The lowest D level of three bosons on a centre of charge 18, by projecting the repulsion

Three identical spinless bosons of unit mass and charge −1 move around a fixed charge Z = 18. In the continuum and in atomic units, H = Σᵢ(pᵢ²/2 − 18/rᵢ) + Σᵢ<ⱼ 1/rᵢⱼ. The sector D has L = 2 and even parity, with multiplets at E₁ ≤ E₂ ≤ …. Enclose E₁.

Bounds and ranges are rounded outwards (lower ends down, upper ends up), with the blocks' levels rounded down. The shares kept and each step's gap come from the printed numbers.

Without repulsion the orbitals lie at −162/n², and D begins with 1s²3d at −342; 1s²4d at −334.125. So E₁ ≥ −342. As Z → ∞ the lowest level becomes 1s²3d. The hydrogenic Slater integrals of 1s²3d, in units of Z, are F⁰ = 5/8 for 1s²; F⁰ = 1819/16384, G² = 81/65536 for 1s3d.

For a projector P on pair functions, Cauchy–Schwarz gives 1/r₁₂ ≥ P(P r₁₂ P)⁻¹P (Bazley). With a single function this replaces ⟨1/r₁₂⟩ by 1/⟨r₁₂⟩. At Z = 18 the three pairs of 1s²3d D are:
pair | number | ⟨1/r₁₂⟩ | ⟨r₁₂⟩ | share kept
1s² S | 1 | F⁰ = 11.25 | 0.1215 | 73%
1s3d D | 2 | F⁰ + G²/5 = 2.003 | 0.5894 | 85%
Summed over pairs, that keeps 11.6 of a repulsion of 15.3.

Let P cover all pairs from 1s, 3d, so that a boson outside this set feels no repulsion. Lower all omitted orbitals of each l to the first of them, written for instance ≥4d (Fox). This comparison Hamiltonian splits into blocks. The inner block, with all three in the set, has three states, starting at −330.379. The others have infinitely degenerate levels. Here are the lowest few, one for each symmetry of the core, which is named by its largest component:
1s² S + ≥4d: −315.772 − 162/16 ≥ −325.897
1s + ≥2p, ≥2p: −162.000 − 162/4 − 162/4 ≥ −243.000
No such block undercuts −330.379, so E₁ ≥ −330.379.

Next we add hydrogenic shells or compact orbitals r^(l+j) exp(−36r), j = 0, 1, …, whose one-boson levels are also replaced by lower bounds. Compact (1,1) means one s and one p in all. At each step E₁ lies above the lesser of the two block columns, and below full CI in the same orbitals, all verified in interval arithmetic. Gaps are relative to 14.891, the best CI energy's rise above −342, and times leave out the integrals and the other moves.
step | added | states | inner block's lowest level | lowest other block | CI | gap | seconds | other moves tried, and their gaps
1 | 1s, 3d | 3 | −330.379 | S + ≥4d at −325.897 | −326.744 | 24% | 0.02 | –
2 | compact (1,1) | 10 | −328.332 | S + ≥4d at −323.849 | −326.810 | 10% | 0.01 | 4d: 23%
3 | compact (2,2,1) | 52 | −327.893 | S + ≥4d at −323.422 | −326.878 | 6.8% | 0.01 | 4d: 8.3%
4 | 4d | 92 | −327.764 | S + ≥5d at −319.777 | −327.034 | 4.9% | 0.02 | compact (3,3,2,1): 5.6%; 4f: 6.8%
5 | compact (3,3,2,1) | 288 | −327.609 | S + ≥5d at −319.656 | −327.056 | 3.7% | 0.07 | 5d: 4.5%; 4f: 4.9%
6 | compact (5,4,3,2) | 741 | −327.508 | S + ≥5d at −319.596 | −327.066 | 3.0% | 0.06 | 5d: 3.3%; 4f: 3.7%
7 | compact (7,6,5,4,3) | 3467 | −327.367 | S + ≥5d at −319.532 | −327.083 | 1.9% | 0.8 | 5d: 2.6%; 4f: 2.9%
8 | 5d | 4003 | −327.344 | S + ≥6d at −317.552 | −327.100 | 1.6% | 2.3 | 4f: 1.9%
9 | 6d | 4597 | −327.335 | S + ≥7d at −316.359 | −327.106 | 1.5% | 9.6 | 4f: 1.6%
10 | 7d | 5254 | −327.330 | S + ≥8d at −315.584 | −327.109 | 1.5% | 0.3 | 4f: 1.5%
Thus −327.330 ≤ E₁ ≤ −327.109, from step 10.

These diagnostics are uncertified, and use unrounded values. The last CI state's repulsion of 14.5 comes mainly from the pair symmetries below. The fourth column is the share that the projection misses in each step's own CI state. The last is how far the lowest inner level, whichever state that then is, falls if this symmetry's repulsion is dropped.
symmetry | pairs | repulsion | missed at steps 1–10 | fall
S | 1.00 | 10.9 | 27%, 6.6%, 3.4%, 3.3%, 2.4%, 1.9%, 1.3%, 1.3%, 1.3%, 1.3% | 10.9
D | 2.00 | 3.58 | 15%, 15%, 14%, 7.3%, 5.6%, 4.0%, 1.7%, 1.3%, 1.2%, 1.1% | 3.72
In all 0.18 is missed, 78% of it in S pairs, against a last gap of 0.221. Traces aside, the CI state (in brackets, the inner block's) has 2.000 (2.000) s and 1.000 (1.000) d bosons, and in unscreened orbitals it includes 97.5% (97.7%) 1s²3d and 2.1% (1.7%) 1s²4d.

The D continuum starts at the lowest S level of two bosons, which a separate calculation puts in [−312.91, −312.90]. So E₁ is bound by 14.19 to 14.43. With the inner block's next level in place of its lowest, the lower bound on E₂ first clears −327.109 at step 1, with −325.897, and reaches −321.111 at step 10, which proves E₂ − E₁ ≥ 5.998.

Beyond first order, Δ = E₁ + (19/18)Z² − 0.84754Z lies in [−0.586, −0.364]. Projection and CI at other charges give:
Z = 6 (1s, 3d–5d + 25 compact): E₁ in [−33.344, −33.291], Δ in [−0.430, −0.376]
Z = 10 (1s, 3d–7d + 25 compact): E₁ in [−97.562, −97.452], Δ in [−0.482, −0.371]